Weighted cluster bounds for the depleted Kondo model on the martini lattice at n = 3/4

Spin-½ electrons move on an infinite two-dimensional lattice with sites A, B, C and D in each cell. Each site i of kind B, C or D also has a localized spin ½, labelled i′. Each cell's bonds, with the far end's cell offset in brackets, are of two types:
  α (spokes): A–B, C–A(1,0), D–A(0,1), with t = 1
  β (triangles): B–C, B–D, C–D, with t = 0.5
Each site has three bonds.

  H = −Σ_bonds t T_ij + Σ_sites J_K S_i·S_i′,

with T_ij = Σ_σ (c†_iσ c_jσ + h.c.), n_i = n_i↑ + n_i↓ and S_i the spin at i. Here J_K = 0 on A; J_K = 4 on B, C and D. There are n = 3/4 electrons per site, or 3 per cell, and e is the ground-state energy per site. How well do clusters of 2 to 6 sites, and stars, bound e from below?

Bounds are rounded outwards (lower ones down, upper ones up), and levels are rounded down unless marked “about”. Unless stated otherwise, gaps and percentages come from the printed numbers.

Single bonds. Sharing each site's terms equally among its bonds writes H − μ Σ n_i, with μ = −2, as a sum of two-site operators h.
  α, 3 per cell (1 = A, 2 = B): h = −T_12 + (4/3) S_2·S_2′ + (2/3)(n_1 + n_2). With N = 0 to 4 electrons the lowest levels are 0, 1/6 − 0.5√5 ≥ −0.9514, −0.7848, 1.5 − 0.5√5 ≥ 0.3819 and 8/3.
  β, 3 per cell (1 = B, 2 = C): h = −0.5 T_12 + (4/3)(S_1·S_1′ + S_2·S_2′) + (2/3)(n_1 + n_2). The levels are 0, 1/3 − (1/6)√37 ≥ −0.6805, −0.8007, 5/3 − (1/6)√37 ≥ 0.6528 and 8/3.
A cell has ⟨Σ n_i⟩ = 3, so e ≥ [3 × (−0.9514) + 3 × (−0.8007) − 2 × 3]/4 ≥ −2.8141.

Stars. Give each site its own terms, with μ = −1.5, and half of each of its bonds. Its neighbours then enter through a single orbital 2, with hopping ½√(Σt²).
  A: Σt² = 3 × 1², so h = −√0.75 T_12 + 1.5 n_1, with lowest levels 0, 0.75 − 0.25√21 ≥ −0.3957, 1.5 − 0.5√21 ≥ −0.7913, 2.25 − 0.25√21 ≥ 1.1043 and 3 for N = 0 to 4.
  B, C and D: Σt² = 1² + 2 × 0.5², so h = −√0.375 T_12 + 4 S_1·S_1′ + 1.5 n_1, with lowest levels 0, −0.75 − 0.25√15 ≥ −1.7183, −1.6711, 0.75 − 0.25√87 ≥ −1.5819 and 3 for N = 0 to 4.
So e ≥ [−0.7913 + 3 × (−1.7183) − 1.5 × 3]/4 ≥ −2.6116.

Upper bounds come from trial states. Uncorrelated sites, filled at random so as to minimize just the on-site terms, have energy −2.25. A Fermi sea among frozen local spins (hardly any net spin) gives e ≤ −1.3568. Separate strips holding 5/6 of the bonds, in matrix-product states of bond dimension 120, give e ≤ −2.4918. A gap is the distance from a lower bound to −2.4918, relative to the energy −2.25 + 2.4918 = 0.2418 gained over the uncorrelated sites.

Anderson's clusters. Averaging a ground state over the lattice's symmetries keeps its energy and gives equivalent terms equal means. The equivalent sites are B ~ C ~ D. So if a cluster operator h has the same total coefficient, for each type of term, as one cell of H − μ Σ n_i, then 4e − 3μ = ⟨h⟩, which is at least the lowest level λ of h over all sectors of particle number and Sᶻ. Each bound has its own best μ, and a cluster's means refer to a mixture of the lowest states of h with the right density. The table gives the lower bound on e when each total is shared equally, and when the shares are optimized. Sites are named by position, so B10 is site B of cell (1,0).
row | sites | shape | bonds | largest sector | equal weights | optimized | gap | seconds
(a) | A00 B00 C00 | path | 1α 1β | 28 | −2.7135 | −2.5649 | 30% | 0.1
(b) | A00 B00 C00 D00 | triangle, one dangling site | 1α 3β | 173 | −2.7487 | −2.5287 | 15% | 0.3
(c) | A00 B00 C00 D00 A01 | triangle, two dangling sites | 2α 3β | 650 | −2.6116 | −2.5214 | 12% | 0.6
(d) | A00 B00 C00 D00 A01 A10 | triangle, three dangling sites | 3α 3β | 2136 | −2.5167 | −2.5167 | 10% | 0.8
With equal weights (b) loses to some smaller cluster.

Number the sites as listed, from 1. Row (a) has bonds α 12, β 23. Its optimized weights, at μ = −0.2, round to
  h = −3 T_12 − 1.5 T_23 + 11.77 S_2·S_2′ + 0.23 S_3·S_3′ + 0.2 n_1 + 0.71 n_2 − 0.11 n_3.
With 0, 1, 2, … electrons the lowest levels are about 0.00, −9.31, −9.659, −9.661, −9.57, −9.01, 1.60. The proved minimum gives e ≥ [−9.6609 − 0.2 × 3]/4 ≥ −2.5653. A separate certificate, not shown, has less rounded coefficients, and its own minimum over all particle numbers gives −2.5649.

Row (b) has bonds α 12, β 23 24 34. Its optimized weights, at μ = −0.31, round to
  h = −3 T_12 − 1.51(T_23 + T_24)/2 + 0.01 T_34 + 11.98 S_2·S_2′ + 0.02(S_3·S_3′ + S_4·S_4′)/2 + 0.31 n_1 + 0.91 n_2 + 0.02(n_3 + n_4)/2.
The levels are about 0.00, −9.151, −9.178, −9.185, −9.179, −9.166, −8.98, −8.37, 2.48. The proved minimum gives e ≥ [−9.1851 − 0.31 × 3]/4 ≥ −2.5288. A separate certificate with less rounded coefficients gives −2.5287.

Row (c) has bonds α 12 45, β 23 24 34. In its certificate, at μ = −0.19, h is the sum over rows of the coefficient times the average of the operators.
operators | equal share | mean at equal shares (uncertified) | optimized coefficient, rounded
T_ij on β bonds, total −1.5:
  T_23, T_34 | 2/3 | 0.17 | −0.69
  T_24 | 1/3 | 0.17 | −0.81
S_i·S_i′ on B, C and D, total 12:
  S_2·S_2′, S_4·S_4′ | 2/3 | −0.60 | 11.9
  S_3·S_3′ | 1/3 | −0.74 | 0.1
n_i on B, C and D, total 0.57:
  n_2, n_4 | 2/3 | 0.86 | 0.57
  n_3 | 1/3 | 1.00 | 0
The terms that leave no choice add −3(T_12 + T_45)/2 + 0.19(n_1 + n_5)/2.
The levels are about 0.00, −5.12, −9.42, −9.516, −9.514, −9.513, −9.44, −9.20, −8.97, −4.12, 1.52. The proved minimum gives e ≥ [−9.5158 − 0.19 × 3]/4 ≥ −2.5215. A separate certificate with less rounded coefficients gives −2.5214. Equal weights let ⟨n_3⟩ exceed ⟨n_2⟩ by 0.14, and the optimum brings both to about 0.93.

Reweighting (c) gains 0.0902, or 75% of its gap at equal weights. By the unrounded bounds of separate runs, reweighting only S_i·S_i′ gives 92% of that gain, only n_i gives 44% and only T_ij gives under 1%. Reweighting all but S_i·S_i′ gives 46%, all but n_i gives 98% and all but T_ij gives 94%.

The gap 0.0296 of (c) splits among the terms of H by the difference of their uncertified means:
term | coefficient per site | mean in the bound | in the best trial state | part of the gap
T_ij on α bonds | −0.75 | 0.62584 | 0.53295 | 0.0697
T_ij on β bonds | −0.375 | 0.18523 | 0.11214 | 0.0274
S_i·S_i′ on B, C and D | 3 | −0.66084 | −0.68335 | −0.0675

Result: −2.5167 ≤ e ≤ −2.4918, a gap of 10%. The lower bound comes from row (d), by a separate certificate that is not shown.